Stark shift of 2(5H)-furanone at 10 kV/cm

Treat 2(5H)-furanone (SMILES O=C1C=CCO1) as a rigid rotor with principal axes a, b and c, ignoring nuclear spin. Its calculated dipole (B3LYP/def2-SVPD) is 4.97 D along the a axis and 1.35 D along the b axis. With no angular momentum about the field, a state is a function of the field's direction n = (x, y, z) in the frame (a, b, c). In GHz, with its rounded rotational constants, a coupling of 0.5034 per D·kV/cm and L = −i n×∇ on the unit sphere,

H = 8.24 L_x² + 3.87 L_y² + 2.68 L_z² − 25x − 6.8y.

Bound its lowest eigenvalue E, and how well 10 kV/cm orients the dipole. All claims are about this model, not about experiment.

Bounds, including derived ones and any figure marked "at least", are rounded outwards (lower ones down, upper ones up), and the field term's minimum is rounded down. Gaps and percentages come from the printed bounds.

The field term alone gives E ≥ −25.9083. To use the kinetic energy, take Barta's bound E ≥ min Hψ/ψ with ψ = exp(k·n). The linear part of this local energy is (6.55k_x − 25)x + (10.92k_y − 6.8)y, when k_z = 0, and the rest is −8.24(n×k)_x² − 3.87(n×k)_y² − 2.68(n×k)_z². Cancelling the linear part, with k ≈ (3.82, 0.623, 0), proves E ≥ −59.6, worse than before. The better choice k = (1.5, 0.3, 0) has

Hψ/ψ ≈ −15.175x − 3.524y − 0.241x² + 2.412xy − 6.03y² − 9.449z².

Add 9.45(x² + y² + z² − 1), which is zero, and complete the squares:

9.209(x + 0.131y − 0.8239)² + 3.262(y − 0.2355)² + 0.0009z² − 15.883.

Done in exact fractions, this gives E ≥ −15.89.

From above, k = (1.9, 0.4, 0) has |⟨n⟩| = coth 2|k| − 1/(2|k|) = 0.7433346, with |k| = 1.941649, and energy (0.7433346/1.941649)(3.275·1.9² + 5.46·0.4² − 25·1.9 − 6.8·0.4). Hence E ≤ −14.365.

For a convergent ladder, keep the spherical harmonics up to J, and within the rest replace the field term by its minimum, about −25.9083. That lowers H and leaves only shell J + 1 coupled; higher shells lie above 2.68(J + 2)(J + 3) − 25.9083. At J = 0 the coupled levels solve E = −25²/[3(−19.36 − E)] − 6.8²/[3(−14.99 − E)], the rest of shell 1 lies at −13.80, and the bound is the least of all these.

J | lower | Ritz (upper) | gap/|E| | time
0 | −28 | 0 | 194% | 4 ms
1 | −18.9 | −11.9 | 49% | 4 ms
2 | −14.68 | −14.18 | 3.5% | 5 ms
3 | −14.437 | −14.420 | 0.12% | 6 ms
4 | −14.43157 | −14.43128 | 0.0020% | 8 ms
5 | −14.431504 | −14.431500 | 2.8×10⁻⁵% | 10 ms
6 | −14.431503 | −14.431502 | 6.9×10⁻⁶% | 10 ms

So the exponentials miss E by 10% from below and 0.46% from above, and the ladder passes them at J = 2 and J = 3. Second-order perturbation theory, −(25²/6.55 + 6.8²/10.92)/3 = −33.2, is too low by at least 18. Harmonic libration about the field, with quanta 11.78 and 14.70, gives half their sum less 25.9083, or −12.67, too high by at least 1.7. Taken alone, the dipole along a gives [−13.918, −13.917] and the dipole along b gives [−1.3041, −1.3040]; their sum is too low by at least 0.78.

E is concave in the field, and its slope against the relative field is −√(25² + 6.8²)⟨cos⟩, for the angle between dipole and field. At 9.9 and 10.1 kV/cm it is at least −14.23933 and −14.62403, against at most −14.4315 midway. So (−14.23933 + 14.4315)/0.01 ≤ √(25² + 6.8²)⟨cos⟩ ≤ (−14.4315 + 14.62403)/0.01, and for 2(5H)-furanone ⟨cos⟩ lies in [0.7417, 0.7432]. The last Ritz state has ⟨n⟩ = (0.729, 0.15, 0), uncertified, for a dipole along (0.965, 0.262, 0). The next eigenvalue of this H, 6.55 above E without a field, lies in [2.069162, 2.069163] by the last row's matrices, which is 16.5006 to 16.5007 above it.

Gaps and ratios use the printed bounds unless stated. Intermediate decimals and uncertified values are each rounded from full precision. The comparisons with E use the table's best bounds, which are tighter than the worked exponentials'.